Ground-state bootstrap of a loop of three Josephson junctions

Superconducting islands 1 and 2 and the ground, 0, are joined by the junctions 1–0 (area 2), 1–2 and 2–0. A junction of the default area, 1, has capacitance C and Josephson energy 0.5, in units of e²/2C. H = 4nᵀc⁻¹n + V, where c is the capacitance matrix in units of C, nⱼ = −i ∂/∂φⱼ counts Cooper pairs, with no cut-off, and
  V = −cos φ₁ − 0.5 cos φ₂ − 0.5 cos(φ₁ − φ₂).
Bound the ground energy E₀ on both sides.

Bounds, including derived ones, are rounded outwards (lower ones down, upper ones up). Gaps and growth factors come from the printed numbers, and keep two significant digits.

Here c = [3, −1; −1, 2], so the charging energy is 1.6n₁² + 1.6n₁n₂ + 2.4n₂². The ground state is invariant under (φ₁, φ₂) → (−φ₁, −φ₂). For an angle θ, write i[H, θ] = 2κm with [θ, m] = i, and V′ = i[m, V]. The stationarity of m sin tθ is the recursion 2κt⟨m cos tθ m⟩ = ⟨V′ sin tθ⟩ − ½κt³⟨cos tθ⟩. For instance, at t = 1:
  θ = φ₁: κ = 1.6, m = n₁ + 0.5n₂, V′ = sin φ₁ + 0.25 sin φ₂ + 0.25 sin(φ₁ − φ₂)
    ⟨m cos θ m⟩ = (20 − 32⟨cos φ₁⟩ + 5⟨cos φ₂⟩ − 20⟨cos 2φ₁⟩ − 5⟨cos(φ₁ + φ₂)⟩ + 5⟨cos(φ₁ − φ₂)⟩ − 5⟨cos(2φ₁ − φ₂)⟩)/128
  θ = φ₁ − φ₂: κ = 2.4, m = (n₁ − 2n₂)/3, V′ = (2 sin φ₁ − 2 sin φ₂ + 3 sin(φ₁ − φ₂))/6
    ⟨m cos θ m⟩ = (15 + 10⟨cos φ₁⟩ + 10⟨cos φ₂⟩ − 72⟨cos(φ₁ − φ₂)⟩ − 10⟨cos(2φ₁ − φ₂)⟩ − 10⟨cos(φ₁ − 2φ₂)⟩ − 15⟨cos(2φ₁ − 2φ₂)⟩)/288
  θ = φ₂: κ = 2.4, m = (n₁ + 3n₂)/3, V′ = (2 sin φ₁ + 3 sin φ₂ − 2 sin(φ₁ − φ₂))/6
    ⟨m cos θ m⟩ = (15 + 10⟨cos φ₁⟩ − 72⟨cos φ₂⟩ − 10⟨cos(φ₁ + φ₂)⟩ + 10⟨cos(φ₁ − φ₂)⟩ − 15⟨cos 2φ₂⟩ − 10⟨cos(φ₁ − 2φ₂)⟩)/288

For a real periodic F, H is the local energy ε = (H exp F)/exp F plus a positive form in the operators ∂ⱼ − ∂ⱼF. Take
  F = 0.42 cos φ₁ + 0.18 cos φ₂ + 0.18 cos(φ₁ − φ₂)
  ∂₁F = −0.42 sin φ₁ − 0.18 sin(φ₁ − φ₂)
  ∂₂F = −0.18 sin φ₂ + 0.18 sin(φ₁ − φ₂)
  ε = −0.21888 − 0.37984 cos φ₁ − 0.12848 cos φ₂ + 0.14112 cos 2φ₁ + 0.06048 cos(φ₁ + φ₂) − 0.12848 cos(φ₁ − φ₂) + 0.03888 cos 2φ₂ + 0.06048 cos(2φ₁ − φ₂) + 0.05184 cos(φ₁ − 2φ₂) + 0.03888 cos(2φ₁ − 2φ₂)
A sum of squares proves ε ≥ −0.64, so E₀ ≥ −0.64.

At level L, an operator O combines products of up to L of V's exponentials, and of up to L − 1 with one nⱼ. Every state has ⟨O†O⟩ ≥ 0, and the ground state is stationary and has ⟨O†[H, O]⟩ ≥ 0 too. The least and greatest ⟨H⟩ that they allow bound E₀, by exactly checked semidefinite duals. The gap is from the lower bound to the best trial energy, relative to the energy gained from V, −E₀ ≈ 0.438.

L | operators | lower, from ⟨O†O⟩ alone | lower | upper | gap | seconds
1 | 9 | −0.648 | −0.528 | none | 0.21 | 0.07
2 | 33 | −0.453 | −0.43844 | 0.176 | 7.2×10⁻⁴ | 0.3
3 | 75 | −0.4394 | −0.438123759 | −0.041 | 1.4×10⁻⁷ | 4

Trial states give E₀ ≤ −0.385 (a product state) and E₀ ≤ −0.438123697 (all |nⱼ| ≤ 15). The bootstrap's upper bound can't pass about −0.20, the ground energy with n shifted by (0, 0.5), whose commutators are the same. With constraints left out at level 2:

restriction | lower | distance from the best trial energy grows by
only multiples of one term's angle | −0.4393 | ×3.7
⟨O†[H, O]⟩ ≥ 0 only at level 1, stationarity kept | −0.451 | ×41
no new operator uses φ₁ | −0.471 | ×100
no new operator uses φ₁ − φ₂ | −0.4477 | ×30
no new operator uses φ₂ | −0.4477 | ×30

The constraints bound other means too. The last two columns are uncertified.

mean of | certified at level 2, with ⟨H⟩ ≤ the trial energy | an optimum of ⟨O†O⟩ ≥ 0 at level 1 | product state
cos φ₁ | [0.518, 0.534] | 0.60 | 0.52
cos(φ₁ − φ₂) | [0.310, 0.324] | 0.44 | 0.15
cos φ₂ | [0.310, 0.324] | 0.44 | 0.29
n₁² | [0.176, 0.188] | 0.16 | 0.16
n₁n₂ | [−0.0372, −0.0338] | −0.040 | 0 within 10⁻⁴
n₂² | [0.0683, 0.0739] | 0.079 | 0.045

O = −sin φ₁ − 0.1 sin φ₂ − 0.1 sin(φ₁ − φ₂) has zero mean, ⟨O[H, O]⟩ ≤ 0.981 and ⟨O²⟩ ≥ 0.485, so E₁ − E₀ ≤ 2.023 (diagonalization gives 1.838). With a flux phase of π/2 on junction 1–2 instead, level 2 and a trial state put E₀ in [−0.37928, −0.37908], higher by at least 0.0588. With a flux phase of π on junction 1–2 instead, level 2 and a trial state put E₀ in [−0.31474, −0.31464], higher by at least 0.123. Second-order perturbation theory gives −0.4167, which is provably too high.